Certified correlations of a spin-½ Heisenberg branched chain with four sites and two pendant spins per cell

Each cell n ∈ ℤ has spins aₙ, bₙ, cₙ and dₙ of length ½ (ħ = 1), and

H = Σₙ [−aₙ·bₙ − bₙ·cₙ + 1.5 (bₙ·dₙ + dₙ·bₙ₊₁)].

Bound the mean of O = bₙ·dₙ, averaged over n, in every ground state, and then other correlations.

Bounds, including those on probabilities, are rounded outwards (lower ones down, upper ones up). Widths and probabilities come from the printed bounds.

The spectrum of O runs from −0.75 to 0.25. A matrix-product state of bond dimension χ = 48 has energy at most U = −1.6693 per cell. A ground state of H is a trial state for H + tΣₙO, so if that operator's energy is at least L(t), then t⟨O⟩ ≥ L(t) − U.

For t = 2, that operator is the sum of the translates of

K = −a₂·b₂ − 0.25 b₁·c₁ − 0.75 b₂·c₂ + b₁·d₁ + 2.5 b₂·d₂ + 1.5 d₁·b₂.

The sectors of K begin at −2.891 for total spin ½, −2.9312 for 3/2, −1.972 for 5/2 and 0.75 for 7/2. So ⟨O⟩ ≥ (−2.932 + 1.6693)/2 ≥ −0.632.

For t = −1, take

K = −a₂·b₂ − b₁·c₁ + 0.5 b₁·d₁ + 1.5 d₁·b₂.

The sectors of K begin at −1.437 for total spin ½, −1.526 for 3/2 and 0 for 5/2. The lowest is a root of 64λ⁴ − 124λ² + 48λ + 15. So ⟨O⟩ ≤ (−1.526 + 1.6693)/(−1) ≤ −0.143.

Averaged over translations, any state's density matrix on the consecutive sites a₁, b₁, c₁, d₁, a₂, b₂, c₂, d₂, a₃, b₃, c₃ (written a₁…c₃) has equal marginals on its first and last seven spins. Minimizing the energy over all such matrices, at round values of t picked with hindsight from the optimization below, gives:

t | L(t) | ⟨O⟩
−1 | −1.396 | ≤ −0.273
−0.5 | −1.505 | ≤ −0.328
−0.2 | −1.6048 | ≤ −0.322
0.2 | −1.7759 | ≥ −0.533
0.5 | −1.928 | ≥ −0.518
1 | −2.213 | ≥ −0.544

With t optimized for each side, and shown rounded, the interval closes as follows. Each row rests on separate certificates, which are not printed. Widths are fractions of the operator's spectral range.

best cluster tried of each length, by L(0) | L(0) | best t (lower, upper) | ⟨O⟩ | width | time
b₁…b₂ | −1.881 | 3.2, −1.16 | −0.713 to −0.147 | 57% | 0.03 s
c₁…d₂ | −1.870 | 3.082, −1.24 | −0.685 to −0.230 | 46% | 0.04 s
b₁…d₂ | −1.766 | 1.34, −0.908 | −0.622 to −0.251 | 37% | 0.06 s
a₁…d₂ | −1.737 | 1.036, −0.71 | −0.604 to −0.275 | 33% | 0.1 s
b₁…b₃ | −1.700 | 0.56, −0.4738 | −0.543 to −0.304 | 24% | 0.2 s
a₁…b₃ | −1.690 | 0.45, −0.39 | −0.523 to −0.323 | 20% | 0.5 s
a₁…c₃ | −1.686 | 0.396, −0.34 | −0.514 to −0.336 | 18% | 2 s

Without any U, a₁…c₃ allows −0.75 to 0.25; with U = −1.24999 (χ = 1), −0.744 to 0.067; with U = −1.641 (χ = 2), −0.566 to −0.273.

The same method bounds other means. The last two columns, from the density matrix that gives L(0) and from the trial state, are uncertified.

operator | spectral range | proved on a₁…c₃ | width | at L(0) | trial state
aₙ·bₙ | 1 | 0.157 to 0.230 | 7.3% | 0.200 | 0.209
bₙ·dₙ | 1 | −0.514 to −0.336 | 18% | −0.429 | −0.417
cₙ·dₙ | 1 | −0.305 to −0.125 | 18% | −0.215 | −0.235
aₙ·cₙ | 1 | 0.193 to 0.25 | 5.7% | 0.250 | 0.250
cₙ·aₙ₊₁ | 1 | 0.146 to 0.25 | 10% | 0.247 | 0.247
bₙ·aₙ₊₁ | 1 | 0.130 to 0.224 | 9.4% | 0.189 | 0.197
bₙ·bₙ₊₁ | 1 | 0.181 to 0.236 | 5.5% | 0.213 | 0.200
dₙ·dₙ₊₁ | 1 | 0.175 to 0.242 | 6.7% | 0.218 | 0.196
cₙ·dₙ₊₁ | 1 | −0.275 to −0.073 | 20% | −0.182 | −0.185

These averages over n have consequences. The spins bₙ and dₙ are entangled for at least some n, as −0.336 < −0.25, the limit for separable states, and form a singlet with mean probability 58.6 to 76.4%.